Quantum bond vibrations in a C₂₂H₁₂²⁺ skeleton with six six-membered rings

In a Su–Schrieffer–Heeger model without Coulomb terms, 20 π electrons in all, each of spin ½, move on 22 carbon atoms, bonded along 1–2–3–4–5–6–7–8–9–10–11–12–13–14–15–16–17–12, 1–6, 2–22–21–20–19–3, 4–13, 5–10, 14–18–19. The one-electron matrix h has −t on each of the 27 bonds, and each t is the coordinate of its own untruncated oscillator, with the potential (t − 1)²/κ and the quantum ω. In units of an unstrained bond's hopping, κ = 0.4 and ω = 0.1. Enclose the ground energy E, counted from the free oscillators' zero-point energy.

Bounds are rounded outwards (lower ones down, upper ones up), and both terms of a bond's energy are rounded so as to lower it. The tables' gaps come from the printed numbers.

At t = 1, det(x + h) = x²(x − 1)³(x + 1)³(x⁴ − 7x² + 11)²(x⁶ − 10x⁴ + 23x² − 12). The occupied Hückel levels are −2.633, −2.149, −2.149, −1.543, −1.543, −1.524, −1.000, −1.000, −1.000, −0.863, which before rounding give −30.810. A Lewis structure that doubles 2–22, 4–13, 5–10, 6–7, 8–9, 11–12, 14–15, 16–17, 18–19, 20–21, at t = 1.4, gives E ≤ −10·2.4 = −24.

At any geometry the electrons' energy is at least −tr|X| − 2μ, with X = h − μ, and tr|X| ≤ tr(A + XA⁻¹X)/2 for every matrix A > 0. That is quadratic in the t's, so H lies above a set of softened harmonic oscillators. For μ = 0 and a diagonal A, each atom adds −A/2. A bond gains −ct², with c the mean of 1/A on its two atoms, and its ground energy is −c/(1 − κc) + (ω/2)(√(1 − κc) − 1).
A = 2, as in McClelland's bound, gives E ≥ −22·1 − 27(0.625 + 0.0053) = −39.0181. Better, take A = 1.8 on the twelve atoms with two bonds and 2.2 on the ten atoms with three bonds:
six bonds of type 2–2: c = 5/9, 1 − κc = 7/9, energy −0.7143 − 0.006
twelve bonds of type 2–3: c = 50/99, 1 − κc = 79/99, energy −0.633 − 0.0054
nine bonds of type 3–3: c = 5/11, 1 − κc = 9/11, energy −0.5556 − 0.0048
So E ≥ −(12·1.8 + 10·2.2)/2 − 6·0.7203 − 12·0.6384 − 9·0.5604 = −38.8262.

From above, relaxing the bonds to t = 1 + κp, with p the bond order, moves the levels to −3.20, −2.64, −2.64, −1.90, −1.90, −1.90, −1.24, −1.24, −1.22, −1.08, at an elastic cost of 3.553. From the unrounded levels, that determinant gives E ≤ −34.361, and mixing in states with one phonon and one electron–hole pair gives E ≤ −34.424 (50 ms). The unrounded levels' HOMO–LUMO gap goes from 0.863 to 1.078. The tables give upper minus lower bound relative to the upper bound's gain over Hückel, here 3.614. The choice A = |X|, with μ at the Fermi level, makes the inequality exact at one geometry. At the relaxed one its diagonal is 1.55, 1.99, 1.91, 1.93, 1.91, 1.99, 1.61, 1.70, 1.61, 1.99, 1.55, 1.99, 1.91, 1.99, 1.61, 1.70, 1.61, 1.55, 1.99, 1.61, 1.70, 1.61. The first two rows are worked above, and each later bound is a separate certificate with a full matrix A.
A | E ≥ | gap
a number | −39.0181 | 127%
by number of bonds | −38.8262 | 122%
|X| with every t ≈ 1.23 | −34.612 | 5.2%
|X| at the relaxed geometry | −34.598 | 4.8%
optimized (90 ms) | −34.593 | 4.7%

At the relaxed geometry the comparison potential touches the true one and is convex, so for classical nuclei that geometry is the global minimum (to 10⁻⁶ in energy). The optimized A leaves frequencies of 0.76 to 0.90 times ω. Against the determinant it loses 0.232, 1.2% of that in the potential's minimum and 98.8% in zero-point energy, while the phonon admixture gains 0.063. Uncertified:
bonds | Hückel p | relaxed t | mean t in the lower bound
1–2, 1–6, 10–11, 11–12, 14–18, 18–19 | 0.58 | 1.23 | 1.23
2–3, 3–19, 5–6, 5–10, 12–13, 13–14 | 0.51 | 1.20 | 1.20
2–22, 6–7, 9–10, 12–17, 14–15, 19–20 | 0.55 | 1.22 | 1.22
3–4, 4–5, 4–13 | 0.53 | 1.21 | 1.21
7–8, 8–9, 15–16, 16–17, 20–21, 21–22 | 0.67 | 1.27 | 1.27

one change | range of relaxed t | E ≥, relaxed A | E ≥, optimized A | E ≤ | gap
ω = 0.03 | as above | −34.433 | −34.432 | −34.381 | 1.4%
ω = 0.3 | as above | −35.070 | −35.040 | −34.528 | 14%
ω = 0.5 | as above | −35.542 | −35.469 | −34.614 | 22%
ω = 1 | as above | −36.721 | −36.481 | −34.782 | 43%
κ = 0.1 | 1.05 to 1.07 | −31.762 | −31.761 | −31.715 | 5.1%
κ = 0.2 | 1.10 to 1.13 | −32.710 | −32.708 | −32.620 | 4.9%
κ = 0.3 | 1.15 to 1.20 | −33.655 | −33.652 | −33.522 | 4.8%
κ = 1.2 | 1.61 to 1.81 | −42.099 | −42.065 | −41.604 | 4.3%
κ = 1.5 | 1.76 to 2.01 | unstable | −44.862 | −44.289 | 4.3%